Two-electron density-matrix bounds for LiPH₂, (6e, 8o)

The model geometry is Cs, with these bond lengths in Å: Li–P 2.34; each P–H 1.44. Angles: H1–P–H2 92°, H1–P–Li 91°. H is the Coulomb Hamiltonian of 6 electrons in the 8 natural orbitals of a ¹A′ CASSCF/cc-pVDZ solution, with 7 inner orbitals (6 a′, 1 a″) kept full. This finite model is defined by its integrals in double precision, and its lower bounds say nothing about the continuum.

Orbitals (Cs labels; main atomic weights; outer means beyond the valence shells):
1 (a″): σ(P–H); H 1s 52%, P 3p 47%
2 (a′): σ(Li–P); P 3p 74%, H 1s 10%
3 (a′): on P; P 3p 67%, P 3s 24%
4 (a″): σ*(P–H); P 3p 51%, H 1s 40%
5 (a′): σ*(Li–P, P–H); P 3p 23%, H 1s 22%, Li 2s 10%, non-valence 35%
6 (a′): outer
7 (a″), 8 (a′): outer P d

The determinant Φ with occupations |22200000⟩ lies at −349.3426 hartree. E is H's lowest singlet eigenvalue, in millihartree (mEh) from there, and −E will be called the correlation energy. How closely does each positivity condition bound E, and what does it forbid?

Energy bounds are rounded outwards (lower ones down, upper ones up). The gaps and percentages that follow come from the printed numbers, and are rounded down where marked ≥.

⟨H⟩ is linear in the one- and two-electron density matrices (the moments), so its minimum under conditions that every state obeys is a lower bound, here certified in interval arithmetic. The minimizing moments are called the optimum. With annihilators a, occupations n = a†a and their total N, ⟨B†B⟩ ≥ 0 for any linear combination B of monomials aa (D), a†a† (Q) or a†a (G). For aaa (T1) or a†aa (T2), the three-electron terms cancel in ⟨B†B + BB†⟩ ≥ 0. The moments are spin-invariant, and obey the sum rules ⟨X(N − 6)⟩ = ⟨XS_z⟩ = 0 for X = 1 or a†a. So the 6 electrons form 6 singlet and 9 triplet pairs, and the 10 holes 15 and 30. The 583 distinct moments fill blocks of these sizes.
operators | A′ | A″
D, Q, spin 0 | 21 | 15
D, Q, spin 1 | 13 | 15
G, spin 0 | 34 | 30
G, spin 1 | 34 | 30
T1, spin 1/2 | 85 | 83
T1, spin 3/2 | 25 | 31
T2, spin 1/2 | 260 | 252
T2, spin 3/2 | 110 | 114

H couples Φ by V = 102 mEh to a function with occupations |21101100⟩ that lies Δ = 1127 above it, so those two alone reach about Δ/2 − √(V² + Δ²/4) = −9.2. Full CI (606 ¹A′ functions) gives a state Ψ with the leading weights |22200000⟩ 0.945, |21101100⟩ 0.0043, |22002000⟩ 0.0039, |22020000⟩ 0.0039, |22000200⟩ 0.0033, |02220000⟩ 0.0032 and occupations 1.973, 1.963, 1.951, 0.035, 0.030, 0.019, 0.017, 0.011. Ψ proves E ≤ −75.203 and is numerically exact, so a lower bound's gap to that is its own slack. Among cheaper upper bounds, CISD (73 functions) gives −72.3, CISDT (239 functions) gives −72.9 and CISDTQ (464 functions) gives −75.166.

In the ladder, Pauli caps each spin orbital at one electron. An eigenvalue is the least value of a condition's mean square over B with coefficients of norm 1, and the last column has those below −10⁻⁵ of the next two conditions, at each optimum.
conditions | E ≥ | gap | gap over −E | seconds | eigenvalues
D | −946 | 870.797 | 1158% | 0.1 | Q −1.9, G −5.8
D+Pauli | −708 | 632.797 | 841% | 0.2 | Q −1.0, G −2.5
DQ | −398 | 322.797 | 429% | 0.1 | G −0.59, T1 −0.18
DG | −90.66 | 15.457 | 21% | 0.3 | Q −0.032, T1 −0.031
DQG | −87.56 | 12.357 | 16% | 0.3 | T1 −0.0090, T2 −0.014
DQG+T1 | −80.48 | 5.277 | 7.0% | 0.6 | T2 −0.0038
DQG+T2 | −75.495 | 0.292 | 0.39% | 4.3 | –
DQG+T1+T2 | −75.495 | 0.292 | 0.39% | 4.8 | –

D alone lets orbital 1 [σ(P–H)] hold 2.82 electrons, and Pauli closes 27% of the D gap.

The D+Pauli optimum violates Q, for example on orbital 1 [σ(P–H)]. For B = a†₁↑a†₁↓, B†B = (1−n₁↑)(1−n₁↓) = 1 − n₁↑ − n₁↓ + n₁↑n₁↓ has the mean 0.006 in Ψ, but −0.945 in that optimum. In all, Q closes 49% of the D+Pauli gap. Imposing this inequality alone gives E ≥ −678, or 9.7% of the gain from Q.

The DQ optimum violates G, for example on orbitals 5 [σ*(Li–P, P–H)] and 7 [outer P d]. Take B₁ = a†₇↓a₅↓ and B₂ = a†₅↑a₇↑.
rounded mean of | Ψ | DQ
B₁†B₁ = n₅↓(1−n₇↓) = n₅↓ − n₅↓n₇↓ | 0.014 | 0.000
B₂†B₂ = (1−n₅↑)n₇↑ = n₇↑ − n₅↑n₇↑ | 0.008 | −0.003
B₁†B₂ = a†₅↓a₇↓a†₅↑a₇↑ = a†₅↑a†₅↓a₇↓a₇↑ | 0.005 | 0.060
The last column's −0.003 for B₂ is already impossible, and the cross term makes it worse. For B = B₁ − B₂, ⟨B†B⟩ = 0.000 − 0.003 − 2×0.060 = −0.123, against 0.012 in Ψ. In all, G closes 96% of the DQ gap. Imposing this 2×2 block alone gives E ≥ −390, or 2.6% of the gain from G. All of G on these 2 orbitals gives E ≥ −388, or 3.2% of that gain.

The DG optimum violates Q, for example on orbitals 1 [σ(P–H)], 3 [on P] and 4 [σ*(P–H)]. Take B₁ = a†₄↑a†₄↓, B₂ = a†₃↑a†₃↓ and B₃ = a†₁↑a†₁↓.
rounded mean of | Ψ | DG
B₁†B₁ = (1−n₄↑)(1−n₄↓) = 1 − n₄↑ − n₄↓ + n₄↑n₄↓ | 0.9750 | 0.9749
B₂†B₂ = (1−n₃↑)(1−n₃↓) = 1 − n₃↑ − n₃↓ + n₃↑n₃↓ | 0.0145 | 0.0154
B₃†B₃ = (1−n₁↑)(1−n₁↓) = 1 − n₁↑ − n₁↓ + n₁↑n₁↓ | 0.0057 | 0.0081
B₁†B₂ = a₄↓a₄↑a†₃↑a†₃↓ = a†₃↑a†₃↓a₄↓a₄↑ | −0.0618 | −0.0782
B₁†B₃ = a₄↓a₄↑a†₁↑a†₁↓ = a†₁↑a†₁↓a₄↓a₄↑ | −0.0563 | −0.0954
B₂†B₃ = a₃↓a₃↑a†₁↑a†₁↓ = a†₁↑a†₁↓a₃↓a₃↑ | 0.0056 | −0.0009
For B = B₁ + 3B₂ + 5B₃, the last column gives ⟨B†B⟩ = 0.9749 + 9×0.0154 + 25×0.0081 − 6×0.0782 − 10×0.0954 − 30×0.0009 = −0.1342, against 0.4822 in Ψ. In all, Q closes 20% of the DG gap. Imposing this 3×3 block alone gives E ≥ −90.48, or 5.8% of the gain from Q. All of Q on these 3 orbitals gives E ≥ −90.47, or 6.1% of that gain.

The DQG optimum violates T1, for example on orbitals 1 [σ(P–H)], 2 [σ(Li–P)], 3 [on P], 4 [σ*(P–H)] and 5 [σ*(Li–P, P–H)]. Take B₁ = a₄↑a₃↑a₁↑ and B₂ = a₅↑a₃↑a₂↑ (braces are anticommutators).
rounded mean of | Ψ | DQG
{B₁†, B₁} = n₁↑n₃↑n₄↑ + (1−n₁↑)(1−n₃↑)(1−n₄↑) = 1 − n₁↑ − n₃↑ − n₄↑ + n₁↑n₃↑ + n₁↑n₄↑ + n₃↑n₄↑ | 0.0038 | 0.0031
{B₂†, B₂} = n₂↑n₃↑n₅↑ + (1−n₂↑)(1−n₃↑)(1−n₅↑) | 0.0025 | 0.0009
{B₁†, B₂} = [n₃↑ + (1−n₃↑)]a†₁↑a†₄↑a₅↑a₂↑ = a†₁↑a†₄↑a₅↑a₂↑ | −0.0026 | −0.0035
In the last column the cross term's size exceeds the Cauchy–Schwarz limit √(0.0031×0.0009) = 0.0017. For B = B₁ + B₂, ⟨B†B + BB†⟩ = 0.0031 + 0.0009 − 2×0.0035 = −0.0030, against 0.0011 in Ψ. In all, T1 closes 57% of the DQG gap. Imposing this 2×2 block alone gives E ≥ −87.43, or 1.8% of the gain from T1. All of T1 on these 5 orbitals gives E ≥ −87.34, or 3.1% of that gain.

The DQG optimum violates T2, for example on orbitals 2 [σ(Li–P)], 3 [on P], 5 [σ*(Li–P, P–H)] and 6 [outer]. Take B₁ = a†₆↓a₅↑a₃↑, B₂ = a†₆↓a₆↑a₃↑ and B₃ = a†₆↓a₆↑a₂↑.
rounded mean of | Ψ | DQG
{B₁†, B₁} = n₃↑n₅↑(1−n₆↓) + (1−n₃↑)(1−n₅↑)n₆↓ = n₆↓ + n₃↑n₅↑ − n₃↑n₆↓ − n₅↑n₆↓ | 0.0099 | 0.0122
{B₂†, B₂} = n₃↑n₆↑(1−n₆↓) + (1−n₃↑)(1−n₆↑)n₆↓ | 0.0018 | 0.0010
{B₃†, B₃} = n₂↑n₆↑(1−n₆↓) + (1−n₂↑)(1−n₆↑)n₆↓ | 0.0032 | 0.0009
{B₁†, B₂} = [n₃↑(1−n₆↓) − (1−n₃↑)n₆↓]a†₅↑a₆↑ = (n₃↑ − n₆↓)a†₅↑a₆↑ | −0.0010 | −0.0017
{B₁†, B₃} = [(1−n₆↓) + n₆↓]a†₃↑a†₅↑a₆↑a₂↑ = a†₃↑a†₅↑a₆↑a₂↑ | −0.0039 | −0.0038
{B₂†, B₃} = [n₆↑(1−n₆↓) − (1−n₆↑)n₆↓]a†₃↑a₂↑ = (n₆↑ − n₆↓)a†₃↑a₂↑ | −0.0003 | −0.0009
For B = B₁ + B₂ + 2B₃, the last column gives ⟨B†B + BB†⟩ = 0.0122 + 0.0010 + 4×0.0009 − 2×0.0017 − 4×0.0038 − 4×0.0009 = −0.0054, against 0.0057 in Ψ. In all, T2 closes 98% of the DQG gap. Imposing this 3×3 block alone gives E ≥ −87.52, or 0.3% of the gain from T2. All of T2 on these 4 orbitals gives E ≥ −87.42, or 1.2% of that gain.

The DQG+T1 optimum violates T2, for example on orbitals 2 [σ(Li–P)], 3 [on P], 5 [σ*(Li–P, P–H)], 6 [outer] and 8 [outer P d]. Take B₁ = a†₈↑a₅↑a₃↑, B₂ = a†₆↓a₈↓a₃↑, B₃ = a†₈↑a₆↑a₂↑ and B₄ = a†₈↑a₆↑a₃↑, with {B₂†, B₃} = 0.
rounded mean of | Ψ | DQG+T1
{B₁†, B₁} = n₃↑n₅↑(1−n₈↑) + (1−n₃↑)(1−n₅↑)n₈↑ = n₈↑ + n₃↑n₅↑ − n₃↑n₈↑ − n₅↑n₈↑ | 0.00856 | 0.00847
{B₂†, B₂} = n₃↑(1−n₆↓)n₈↓ + (1−n₃↑)n₆↓(1−n₈↓) | 0.00782 | 0.00745
{B₃†, B₃} = n₂↑n₆↑(1−n₈↑) + (1−n₂↑)(1−n₆↑)n₈↑ | 0.00789 | 0.00661
{B₄†, B₄} = n₃↑n₆↑(1−n₈↑) + (1−n₃↑)(1−n₆↑)n₈↑ | 0.00377 | 0.00269
{B₁†, B₂} = [n₃↑ + (1−n₃↑)]a†₅↑a†₆↓a₈↓a₈↑ = a†₅↑a†₆↓a₈↓a₈↑ | −0.00020 | −0.00037
{B₁†, B₃} = [(1−n₈↑) + n₈↑]a†₃↑a†₅↑a₆↑a₂↑ = a†₃↑a†₅↑a₆↑a₂↑ | −0.00392 | −0.00401
{B₁†, B₄} = [n₃↑(1−n₈↑) − (1−n₃↑)n₈↑]a†₅↑a₆↑ = (n₃↑ − n₈↑)a†₅↑a₆↑ | −0.00085 | −0.00170
{B₂†, B₄} = [n₃↑ + (1−n₃↑)]a†₈↑a†₈↓a₆↓a₆↑ = a†₈↑a†₈↓a₆↓a₆↑ | 0.00167 | 0.00316
{B₃†, B₄} = [n₆↑(1−n₈↑) − (1−n₆↑)n₈↑]a†₂↑a₃↑ = (n₆↑ − n₈↑)a†₂↑a₃↑ | −0.00185 | −0.00211
For B = B₁ − B₂ + B₃ + 2B₄, the last column gives ⟨B†B + BB†⟩ = 0.00847 + 0.00745 + 0.00661 + 4×0.00269 + 2×0.00037 − 2×0.00401 − 4×0.00170 − 4×0.00316 − 4×0.00211 = −0.00187, against 0.01443 in Ψ. In all, T2 closes 94% of the DQG+T1 gap. Imposing this 4×4 block alone gains next to nothing. All of T2 on these 5 orbitals gives E ≥ −79.79, or 14% of the gain from T2.

The optima's moments, here and above, are uncertified. In this selection, n with no arrow counts both spins, and S is an orbital's spin.
rounded mean of | Ψ | DQG+T1+T2 | DQG+T1 | DQG | DQ
n₁ | 1.973 | 1.973 | 1.970 | 1.962 | 1.823
n₂ | 1.963 | 1.963 | 1.956 | 1.953 | 1.762
n₃ | 1.951 | 1.951 | 1.946 | 1.945 | 1.757
n₄ | 0.035 | 0.036 | 0.042 | 0.041 | 0.177
n₅ | 0.030 | 0.030 | 0.032 | 0.037 | 0.129
n₆ | 0.019 | 0.019 | 0.021 | 0.024 | 0.110
n₇ | 0.017 | 0.018 | 0.019 | 0.023 | 0.124
n₈ | 0.011 | 0.012 | 0.013 | 0.015 | 0.119
a†₅↑a†₅↓a₃↓a₃↑ | −0.062 | −0.062 | −0.069 | −0.070 | −0.145
a†₄↑a†₄↓a₃↓a₃↑ | −0.062 | −0.062 | −0.064 | −0.064 | −0.127
a†₆↑a†₆↓a₃↓a₃↑ | −0.057 | −0.058 | −0.066 | −0.077 | −0.185
S₃·S₆ | −0.005 | −0.005 | −0.004 | −0.003 | −0.001

So −75.495 ≤ E ≤ −75.203. CISD provably holds at least 72.3/87.56 ≥ 82.5% of the correlation energy by DQG, and 72.3/75.495 ≥ 95.7% by DQG+T1+T2.